A ladder of bounds on the lowest ¹A₁, ³B₂ and ¹B₂ levels of He₃⁴⁺ (isosceles triangle with apex angle 120°, R = 0.8 bohr)

Two electrons move in the continuum around fixed nuclei: He(1) and He(3) are each a distance R from He(2), at an angle of 120°, where R = 0.8. In atomic units Ĥ = h₁ + h₂ + 1/r₁₂, with h = −∇²/2 − 2/r_He(1) − 2/r_He(2) − 2/r_He(3). Energies omit the nuclear repulsion, 2·4/0.8 + 4/1.3856 ≈ 12.887. The point group is C2v, with He(1) at (0, 0.69, −0.13), He(2) at (0, 0, 0.27) and He(3) at (0, −0.69, −0.13). In each of the sectors ¹A₁ (totally symmetric), ³B₂ (transforming like y) and ¹B₂, the levels are E₀ ≤ E₁ ≤ …, with each multiplet counted once. Enclose E₀.

Bounds are rounded outwards (lower ones and ρ down, upper ones up). Percentage gaps come from the printed numbers.

The simplest bound unites the centres. With the hydrogen-like g_A = −∇²/2 − 6/r_A, h = (1/3)g_He(1) + (1/3)g_He(2) + (1/3)g_He(3), so dropping the repulsion and filling each g's shells gives at least −36 for singlets (1s²) and −22.5 for triplets (1s 2s). The states of h below −0.84 are counted by the eigenvalues above 1 of its Birman–Schwinger kernel. Expanding that in 1950 Sturmians, with a bound on the rest, shows that eigenvalue number 31 is at most 0.968, so there are only 30: 13×a₁ + 7×b₂ + 7×b₁ + 3×a₂. Gaussian orbitals |i⟩ approximate those, and 6×a₁ + 3×b₂ + a₂ + 3×b₁ more allow for correlation. Bounds on their residuals prove h ≥ Σ eᵢ|i⟩⟨i| − 0.84(1 − P), where P projects on all 43. These are the main ones used below, with their radius about the centre of charge, their mean inverse distance from each kind of centre (which shows where they sit) and their e:

orbital | √⟨r²⟩ | ⟨1/r_He(1)⟩ | ⟨1/r_He(2)⟩ | e
1a₁ | 0.693 | 1.44 | 2.15 | −7.114
1b₂ | 0.980 | 1.63 | 1.17 | −4.972
2a₁ | 1.12 | 1.06 | 1.40 | −3.728
3a₁ | 1.6 | 0.77 | 0.97 | −2.808
2b₂ | 1.9 | 0.69 | 0.68 | −2.079
3b₂ | 2.3 | 0.63 | 0.57 | −1.988

¹A₁ has 19·20/2 (a₁⊗a₁) + 10·11/2 (b₂⊗b₂) + 10·11/2 (b₁⊗b₁) + 4·5/2 (a₂⊗a₂) = 310 configurations. ³B₂ has 19·10 (a₁⊗b₂) + 10·4 (b₁⊗a₂) = 230 configurations. ¹B₂ has 19·10 (a₁⊗b₂) + 10·4 (b₁⊗a₂) = 230 configurations. Without repulsion a configuration has its bare energy, the sum of its e. A state with an electron outside P is only known to lie above −7.114 − 0.84 = −7.954, a ceiling on every bound from these orbitals. Bazley's projection restores part of the repulsion: by Cauchy–Schwarz, 1/r₁₂ is at least the operator that is (Q r₁₂ Q)⁻¹ on a set Q of configurations and 0 elsewhere, so that replacement lowers every level.

Alone in Q, a configuration is lifted by 1/⟨r₁₂⟩, which is less than its true ⟨1/r₁₂⟩, while the others stay at their bare energies. The lowest few are:

sector | configuration | bare | ⟨r₁₂⟩ | bare + 1/⟨r₁₂⟩ | ⟨1/r₁₂⟩
¹A₁ | (1a₁)² | −7.114 − 7.114 = −14.228 | 0.8871 | −13.10 | 1.48
¹A₁ | 1a₁ 2a₁ | −7.114 − 3.728 = −10.842 | 1.107 | −9.94 | 1.25
¹A₁ | (1b₂)² | −4.972 − 4.972 = −9.944 | 1.239 | −9.14 | 1.17
¹A₁ | 1a₁ 3a₁ | −7.114 − 2.808 = −9.922 | 1.592 | −9.29 | 0.903
³B₂ | 1a₁ 1b₂ | −7.114 − 4.972 = −12.086 | 1.301 | −11.32 | 0.881
³B₂ | 1a₁ 2b₂ | −7.114 − 2.079 = −9.193 | 1.859 | −8.66 | 0.638
³B₂ | 1a₁ 3b₂ | −7.114 − 1.988 = −9.102 | 2.242 | −8.66 | 0.533
³B₂ | 1b₂ 2a₁ | −4.972 − 3.728 = −8.700 | 1.458 | −8.01 | 0.806
¹B₂ | 1a₁ 1b₂ | −7.114 − 4.972 = −12.086 | 0.9084 | −10.99 | 1.45
¹B₂ | 1a₁ 2b₂ | −7.114 − 2.079 = −9.193 | 1.847 | −8.65 | 0.681
¹B₂ | 1a₁ 3b₂ | −7.114 − 1.988 = −9.102 | 2.228 | −8.65 | 0.597
¹B₂ | 1b₂ 2a₁ | −4.972 − 3.728 = −8.700 | 1.281 | −7.92 | 1.04

With Q made of all configurations of the lowest orbitals (37 s in all), each sector's first two levels are bounded as follows:

orbitals | size of Q in ¹A₁ | E₀ ≥ | E₁ ≥ | size of Q in ³B₂ | E₀ ≥ | E₁ ≥ | size of Q in ¹B₂ | E₀ ≥ | E₁ ≥
1 | 1 | −13.101 | −10.842 | 0 | −12.086 | −9.193 | 0 | −12.086 | −9.193
2 | 2 | −13.069 | −10.842 | 1 | −11.318 | −9.193 | 1 | −10.986 | −9.193
3 | 4 | −13.049 | −9.922 | 2 | −11.312 | −9.193 | 2 | −10.979 | −9.193
4 | 5 | −13.043 | −9.922 | 2 | −11.312 | −9.193 | 2 | −10.979 | −9.193
6 | 12 | −13.012 | −9.913 | 4 | −11.289 | −9.193 | 4 | −10.962 | −9.193
9 | 18 | −13.008 | −9.906 | 13 | −11.279 | −8.675 | 13 | −10.929 | −8.662
13 | 34 | −13.002 | −9.874 | 21 | −11.278 | −8.675 | 21 | −10.929 | −8.662
30 | 153 | −12.987 | −9.860 | 112 | −11.270 | −8.659 | 112 | −10.914 | −8.646
36 | 211 | −12.978 | −9.842 | 156 | −11.265 | −8.654 | 156 | −10.884 | −8.639
43 | 310 | −12.909 | −9.780 | 230 | −11.237 | −8.636 | 230 | −10.810 | −8.617

For a normalized ψ of K symmetrized correlated Gaussians, λ = ⟨Ĥ⟩ is an upper bound and r = (Ĥ − λ)ψ is the residual. If λ < ρ ≤ E₁, then (Ĥ − E₀)(Ĥ − ρ) ≥ 0, which gives Temple's E₀ ≥ λ − ‖r‖²/(ρ − λ). Even with half its kinetic energy, h is certified to stay above −9.5. So with T the electrons' kinetic energy and any s > 0, Ĥ + c ≥ (T + s)/2 for c = 19 + s/2. Dividing the product by Ĥ + c discounts the residual's short wavelengths, and gives the weighted bound E₀ ≥ λ − μ(ρ + c)/(ρ − λ) for a certified μ ≥ 2⟨r|(T + s)⁻¹|r⟩. Both norms are rounded up far enough to cover the rounding of λ.

¹A₁ has ρ = −9.78, s = 5 and c = 21.5:

K | λ | ‖r‖² | μ | Temple's bound | weighted bound | seconds
4 | −12.766 | 11.4 | 0.155 | −16.59 | −13.375 | 0.3
8 | −12.815 | 7.95 | 0.0516 | −15.44 | −13.015 | 0.6
16 | −12.8345 | 4.28 | 0.0118 | −14.24 | −12.8798 | 1.4
32 | −12.83896 | 1.89 | 0.00175 | −13.457 | −12.84567 | 3.2
64 | −12.839564 | 0.793 | 0.000194 | −13.099 | −12.840308 | 8.2
128 | −12.8396317 | 0.259 | 1.85×10⁻⁵ | −12.9243 | −12.8397026 | 24
256 | −12.83963776 | 0.131 | 2.11×10⁻⁶ | −12.8825 | −12.83964585 | 86

In the last row ρ − λ = 3.05963776, so the weighted bound subtracts 2.11×10⁻⁶·11.72/3.05963776 ≤ 0.00000809.

³B₂ has ρ = −8.636, s = 5 and c = 21.5:

K | λ | ‖r‖² | μ | Temple's bound | weighted bound | seconds
4 | −11.145 | 10.7 | 0.145 | −15.41 | −11.889 | 0.2
8 | −11.195 | 6.25 | 0.0478 | −13.64 | −11.436 | 0.5
16 | −11.2157 | 3.92 | 0.0107 | −12.74 | −11.2691 | 1.2
32 | −11.21999 | 1.85 | 0.00150 | −11.936 | −11.22746 | 2.8
64 | −11.220529 | 0.621 | 0.000147 | −11.461 | −11.221261 | 7.5
128 | −11.2205792 | 0.287 | 1.67×10⁻⁵ | −11.332 | −11.2206624 | 23
256 | −11.2205846 | 0.117 | 2.33×10⁻⁶ | −11.2659 | −11.2205962 | 85

In the last row ρ − λ = 2.5845846, so the weighted bound subtracts 2.33×10⁻⁶·12.864/2.5845846 ≤ 0.0000116.

¹B₂ has ρ = −8.617, s = 5 and c = 21.5:

K | λ | ‖r‖² | μ | Temple's bound | weighted bound | seconds
4 | −10.633 | 11.3 | 0.185 | −16.24 | −11.816 | 0.2
8 | −10.698 | 9.05 | 0.0720 | −15.05 | −11.144 | 0.6
16 | −10.7270 | 4.48 | 0.0142 | −12.86 | −10.8138 | 1.2
32 | −10.7325 | 1.88 | 0.00229 | −11.622 | −10.7465 | 2.8
64 | −10.73343 | 0.876 | 0.000278 | −11.148 | −10.73513 | 7.6
128 | −10.733538 | 0.340 | 2.84×10⁻⁵ | −10.895 | −10.733711 | 23
256 | −10.7335477 | 0.147 | 3.72×10⁻⁶ | −10.8031 | −10.7335704 | 86

In the last row ρ − λ = 2.1165477, so the weighted bound subtracts 3.72×10⁻⁶·12.883/2.1165477 ≤ 0.0000227.

Here are the lower bounds together. In brackets is each one's gap to the best upper bound, relative to the ionization energy (the ion's ground energy, from a separate trial function, less this level's upper bound: −7.109 + 12.839 = 5.730 for ¹A₁, −7.109 + 11.220 = 4.111 for ³B₂, −7.109 + 10.733 = 3.624 for ¹B₂).

method | ¹A₁ | ³B₂ | ¹B₂
united centres | −36 (404%) | −22.5 (274%) | −36 (697%)
bare | −14.228 (24%) | −12.086 (21%) | −12.086 (37%)
Bazley, one configuration | −13.101 (4.6%) | −11.318 (2.4%) | −10.986 (7.0%)
Bazley, 43 orbitals | −12.909 (1.2%) | −11.237 (0.40%) | −10.810 (2.1%)
Temple | −12.8825 (0.75%) | −11.2659 (1.1%) | −10.8031 (1.9%)
weighted | −12.83964585 (0.00014%) | −11.2205962 (0.00028%) | −10.7335704 (0.00063%)
E₀ ∈ | [−12.83964585, −12.83963776] | [−11.2205962, −11.2205846] | [−10.7335704, −10.7335477]

³B₂ − ¹A₁ is in [1.61904156, 1.61906125], and the first row whose bound on ³B₂ proves that order is "bare". ¹B₂ − ¹A₁ is in [2.10606736, 2.10609815], and the first row whose bound on ¹B₂ proves that order is "bare". Adding at least 12.886 for the centres puts ¹A₁ above 0.046, at least 4.046 above separated ground-state He⁺ + He⁺ + He²⁺ (−2 − 2 = −4). Adding at least 12.886 for the centres puts ³B₂ above 1.665, at least 5.665 above separated ground-state He⁺ + He⁺ + He²⁺. The lowest triplet is ³B₂, as the same methods give ³A₁ ≥ −10.002, ³B₁ ≥ −9.622 and ³A₂ ≥ −8.550. The last trial functions have these means, which are not bounds (Σ runs over the electrons, and equivalent centres are averaged):

state | kinetic energy | r₁₂ | 1/r₁₂ | Σ1/r_He(1) | Σ1/r_He(2)
¹A₁ | 5.368 | 0.995 | 1.286 | 2.872 | 4.002
³B₂ | 6.493 | 1.36 | 0.836 | 3.042 | 3.192
¹B₂ | 6.181 | 1.04 | 1.244 | 2.892 | 3.294